Three lower bounds compared for a three-term power-law potential in two dimensions

(a) A particle in two dimensions has H = −∇² + V with V = r² − r/4 − 16/r (ħ²/2m = 1). E₀ is its lowest energy with angular momentum ℓ = 3. Bound E₀ by a solvable potential, by a factorization and by Temple's inequality.
(b) As in (a), with V = r² − 2r − 16/r.

Bounds are rounded outwards (lower ones down, upper ones up), and energy variances are rounded up. Gaps, percentages and ratios of misses come from the rounded numbers as printed.

(a) Writing ψ = r³e^(3iθ)f(r) makes f a radial function in 8 dimensions, with ∇²f = f″ + 7f′/r and weight r⁷.

The Coulomb potential V₀ = −56/(3r) has levels eₙ = −3136/(9(2n + 7)²). Since
  r(V − V₀ − 83/25) = r³ − r²/4 − 83r/25 + 8/3 = (r − 6/5)²(r + 23/20) + (r − 1)² + 4/375 ≥ 0
min–max gives E₀ ≥ −64/9 + 83/25 = −853/225.

For real W(r), integrating ‖f′ + Wf‖² by parts gives H = A†A + U, with A = d/dr + W and U = V + div W − W², where div W = W′ + 7W/r (it is enough to treat f that vanish near r = 0). As A†A ≥ 0, E₀ ≥ inf U, and a number lies under U if the difference can be written with no negative term. With W = br + a, U = (1 − b²)r² − (2ab + 1/4)r + 8b − a² + (7a − 16)/r, and inf U is largest near a = 2.29 and b = 0.436. For W = 2r/5 + 23/10,
  div W = 16/5 + 161/(10r) and W² = 4r²/25 + 46r/25 + 529/100
  U = 21r²/25 − 209r/100 − 209/100 + 1/(10r)
  r(U + 10/3) = 21r³/25 − 209r²/100 + 373r/300 + 1/10 = (21/25)r(r − 13/10)² + (47/500)(r − 1)² + 22r/1875 + 3/500 ≥ 0
so E₀ ≥ −10/3 > −3.334.

Let E₁ be the next level in this sector. The Coulomb potential V₀ = −28/r has levels eₙ = −784/(2n + 7)². Since
  r(V − V₀ − 47/5) = r³ − r²/4 − 47r/5 + 12 = (r − 2)²(r + 11/20) + (16/5)(r − 7/4)² ≥ 0
min–max gives E₁ ≥ −784/81 + 47/5 = −113/405 > −1/3. If E₁ ≥ ρ, then (H − E₀)(H − ρ) ≥ 0, so a state of mean energy η < ρ and variance σ² gives Temple's bounds η − σ²/(ρ − η) ≤ E₀ ≤ η.

For f = φ = e^(−3r), (H + 9)f = (r² − r/4 + 5/r)φ. Averaging over the normalized φ², ⟨rⁿ⁺¹⟩/⟨rⁿ⟩ = (n + 8)/6, so ⟨1/r²⟩ = 6/7, ⟨1/r⟩ = 6/7, ⟨r⟩ = 4/3, ⟨r²⟩ = 2, ⟨r³⟩ = 10/3 and ⟨r⁴⟩ = 55/9. Then
  (f, (H + 9)f) = ⟨r² − r/4 + 5/r⟩ = 2 − 1/3 + 30/7 = 125/21
  ‖(H + 9)f‖² = ⟨r⁴ − r³/2 + r²/16 + 10r − 5/2 + 25/r²⟩ = 55/9 − 5/3 + 1/8 + 40/3 − 5/2 + 150/7 = 18563/504
so η = −9 + 125/21 = −64/21 and σ² = 18563/504 − (125/21)² = 549/392. Thus E₀ ≥ −64/21 − (549/392)/(−1/3 + 64/21) = −1625/456 > −3.564.

So −3.334 ≤ E₀ ≤ −3.047, a gap of 3.4% of the kinetic energy (8.43). Numerically (uncertified) E₀ ≈ −3.1412. On the same scale the lower bounds −3.792, −3.334 and −3.564 miss it by 7.7%, 2.3% and 5.0%, and the upper by 1.1%. Here the factorization comes 0.4228/0.1928 ≈ 2.2 times closer than Temple's inequality.

(b) The Coulomb potential V₀ = −35/(2r) has levels eₙ = −1225/(4(2n + 7)²). Since
  r(V − V₀ − 1/5) = r³ − 2r² − r/5 + 3/2 = r(r − 4/3)² + (2/3)(r − 3/2)² + r/45 ≥ 0
min–max gives E₀ ≥ −25/4 + 1/5 = −121/20.

With W = kr + b + a/r, U = (1 − k²)r² − (2bk + 2)r − 2ak − b² + 8k + (−2ab + 7b − 16)/r + (6a − a²)/r², and inf U is largest near a = 0.297, b = 1.59 and k = 0.546. For W = 9r/16 + 25/16 + 5/(16r),
  div W = 9/2 + 175/(16r) + 15/(8r²) and W² = 81r²/256 + 225r/128 + 715/256 + 125/(128r) + 25/(256r²)
  U = 175r²/256 − 481r/128 + 437/256 − 773/(128r) + 455/(256r²)
  r²(U + 1131/200) = 175r⁴/256 − 481r³/128 + 47117r²/6400 − 773r/128 + 455/256 = (175/256)(r² − 481r/175 + 8/5)² + (289/44800)(r − 35/17)² + 169r²/44800 ≥ 0
so E₀ ≥ −1131/200 = −5.655.

The isotonic potential V₀ = 81r²/100 − 779/(100r²) has levels eₙ = (9/10)(4n + 21/5). Since
  r²(V − V₀ + 51/5) = 19r⁴/100 − 2r³ + 51r²/5 − 16r + 779/100 = (r − 1)²[(19/100)(r − 81/19)² + 222/95] + (49/50)(r − 10/7)² ≥ 0
min–max gives E₁ ≥ 369/50 − 51/5 = −141/50 > −3.

For f = (1 + r)φ with φ = e^(−3r), (H + 6)f = (r³ − r² − 5r + 8 − 2/r)φ. Averaging over the normalized φ², ⟨rⁿ⁺¹⟩/⟨rⁿ⟩ = (n + 8)/6, so ⟨1/r²⟩ = 6/7, ⟨1/r⟩ = 6/7, ⟨r⟩ = 4/3, ⟨r²⟩ = 2, ⟨r³⟩ = 10/3, ⟨r⁴⟩ = 55/9, ⟨r⁵⟩ = 110/9 and ⟨r⁶⟩ = 715/27. Then
  ‖f‖² = ⟨r² + 2r + 1⟩ = 2 + 8/3 + 1 = 17/3
  (f, (H + 6)f) = ⟨r⁴ − 6r² + 3r + 6 − 2/r⟩ = 55/9 − 12 + 4 + 6 − 12/7 = 151/63
  ‖(H + 6)f‖² = ⟨r⁶ − 2r⁵ − 9r⁴ + 26r³ + 5r² − 76r + 84 − 32/r + 4/r²⟩ = 715/27 − 220/9 − 55 + 260/3 + 10 − 304/3 + 84 − 192/7 + 24/7 = 64/27
so η = −6 + (151/63)/(17/3) = −1991/357 and σ² = (64/27)/(17/3) − (151/357)² < 0.24. Thus E₀ ≥ −1991/357 − 0.24/(−3 + 1991/357) > −5.671.

So −5.655 ≤ E₀ ≤ −5.577, a gap of 1.1% of the kinetic energy (6.94). Numerically (uncertified) E₀ ≈ −5.6112. On the same scale the lower bounds −6.050, −5.655 and −5.671 miss it by 6.3%, 0.63% and 0.86%, and the upper by 0.49%. Here the factorization comes 0.0598/0.0438 ≈ 1.4 times closer than Temple's inequality.